Local energies of the spin-(½, 1) Ising two-leg ladder with single-ion anisotropy and a field along x

Each cell n ∈ ℤ has spins aₙ and bₙ of lengths ½ and 1 (ħ = 1), and

H = Σₙ [aᶻₙaᶻₙ₊₁ + bᶻₙbᶻₙ₊₁ + 0.25 aᶻₙbᶻₙ + 2 (bᶻₙ)² − 0.5 (aˣₙ + bˣₙ)].

Bound the ground-state energy per cell, e, by Barta's inequality with Jastrow functions.

Bounds are rounded outwards (lower ones down, upper ones and ⟨H⟩ up), but values after ≈ are rounded to the nearest. Gaps come from the printed bounds.

No off-diagonal element in the z basis is positive. The ground state is then nonnegative, so for any ψ > 0, e is an average of the local energy Hψ/ψ per cell over configurations, and at least its minimum. For spins of length s and z component m, put ψ = φ Π √binomial(2s, s + m). A step from m to m ± 1 then contributes s ∓ m in place of a square root. A pattern lists the sites in the order a₁, b₁, a₂, … and repeats. In patterns, +, 0 and − are m = 1, 0 and −1.

For φ = 1 the local energy is 2.625 on ↑+, −0.5 on ↑0, 2.375 on ↑−, 0.5625 on ↑+↑0, −1 on ↑0↓0 and −0.125 on ↑−↓+, and a search of all patterns finds nothing lower than −1.

For φ = Πₙ u^((bᶻₙ)²), lowering aᶻₙ multiplies φ by 1; lowering bᶻₙ, by u^(−2bᶻₙ + 1) (with the values before the move).

pattern | local energy | at u = 5/11
↑+ | 3.125 − 0.5u⁻¹ | 2.0250
↑0 | −0.5u | −0.2273
↑− | 2.875 − 0.5u⁻¹ | 1.7750
↑+↑0 | 1.0625 − 0.25(u⁻¹ + u) | 0.3989
↑+↓− | 0.625 − 0.5u⁻¹ | −0.4750
↑0↓0 | −0.5 − 0.5u | −0.7273
↑−↓+ | 0.375 − 0.5u⁻¹ | −0.7250

Each piece of the local energy depends on at most three consecutive spins, so a configuration is a path through overlapping words, and the lowest is a cycle. The table shows a few, including the lowest from a search of them all, the pattern ↑0↓0, so e ≥ −8/11 ≈ −0.7273.

For φ = Πₙ u^(2 aᶻₙaᶻₙ₊₁) v^(2 aᶻₙaᶻₙ₊₂) w^((bᶻₙ)²) t^(bᶻₙbᶻₙ₊₁), lowering aᶻₙ multiplies φ by u^(−2aᶻₙ₋₁ − 2aᶻₙ₊₁) v^(−2aᶻₙ₋₂ − 2aᶻₙ₊₂); lowering bᶻₙ, by w^(−2bᶻₙ + 1) t^(−bᶻₙ₋₁ − bᶻₙ₊₁).

pattern | local energy | at u = 5/7, v = 7/6, w = 2/7, t = 3/4
↑+ | 3.375 − 0.25u⁻²v⁻² − 0.5w⁻¹t⁻² | −0.0961
↑0 | 0.25 − 0.25u⁻²v⁻² − 0.5w | −0.2529
↑− | 3.125 − 0.25u⁻²v⁻² − 0.5w⁻¹t⁻² | −0.3461
↑+↑0 | 1.3125 − 0.25(u⁻²v⁻² + w⁻¹) − 0.125(wt⁻² + wt²) | −0.0061
↑+↓+ | 2.75 − 0.5w⁻¹t⁻² − 0.25u²v⁻² | −0.4548
↑0↓0 | −0.25 − 0.5w − 0.25u²v⁻² | −0.4866
↑−↓+ | 0.625 − 0.5w⁻¹t² − 0.25u²v⁻² | −0.4531
↑0↑0↓0↓0 | −0.5w − 0.25v² | −0.4831
↑0↓+↓0↑− | 0.9375 − 0.25(w⁻¹ + w + v²) | −0.3492

With words of nine spins, the search finds no cycle below the pattern ↑0↓0, so e ≥ −0.4866.

A matrix-product state of bond dimension 32 gives e ≤ −0.437. Each row below optimizes one factor for every product of z components of its type and of even degree. Distances count places in the order above. The factors printed above were simplified, so a row of the same type can do better. A gap is the distance to −0.437 as a fraction of that bound's depth below the infinite-temperature energy of 4/3.

products | factors | e ≥ | gap | some lowest patterns | ⟨H⟩ in ψ | time
one site | 1 | −0.727 | 16% | ↑0↓0, ↑−↓+ | −0.284 | 0.01 s
pairs, distance ≤ 1 | 3 | −0.709 | 15% | ↑+↓−, ↑0↓0, ↑−↓+ | −0.310 | 0.01 s
pairs, distance ≤ 2 | 5 | −0.488 | 2.9% | ↑0, ↓+, ↓0 | −0.4280 | 0.01 s
pairs, distance ≤ 3 | 7 | −0.488 | 2.9% | ↑0, ↓+, ↓0 | −0.4280 | 0.01 s
pairs, distance ≤ 4 | 9 | −0.463 | 1.5% | ↑0↓0, ↑−↓+, ↑0↑0↓0↓0 | −0.4334 | 0.1 s
pairs, distance ≤ 5 | 11 | −0.463 | 1.5% | ↑0↓0, ↑−↓+, ↑0↑0↓0↓0 | not computed | 0.4 s
degree ≤ 4, distance ≤ 2 | 9 | −0.474 | 2.1% | ↑0, ↑−, ↑+↑0 | −0.4297 | 0.03 s
degree ≤ 4, distance ≤ 3 | 19 | −0.474 | 2.1% | ↑+, ↑0, ↑− | −0.4296 | 0.04 s

So local energies and that state give −0.463 ≤ e ≤ −0.437. The lower bound comes from the optimized factors of the row “pairs, distance ≤ 4”, by a separate certificate that is not printed. For comparison, locally translation-invariant density matrices on five spins give e ≥ −0.454 (0.06 s), a gap of 0.017, which is 1.5 times narrower than the 0.026 of local energies. Altogether, with those density matrices, −0.454 ≤ e ≤ −0.437.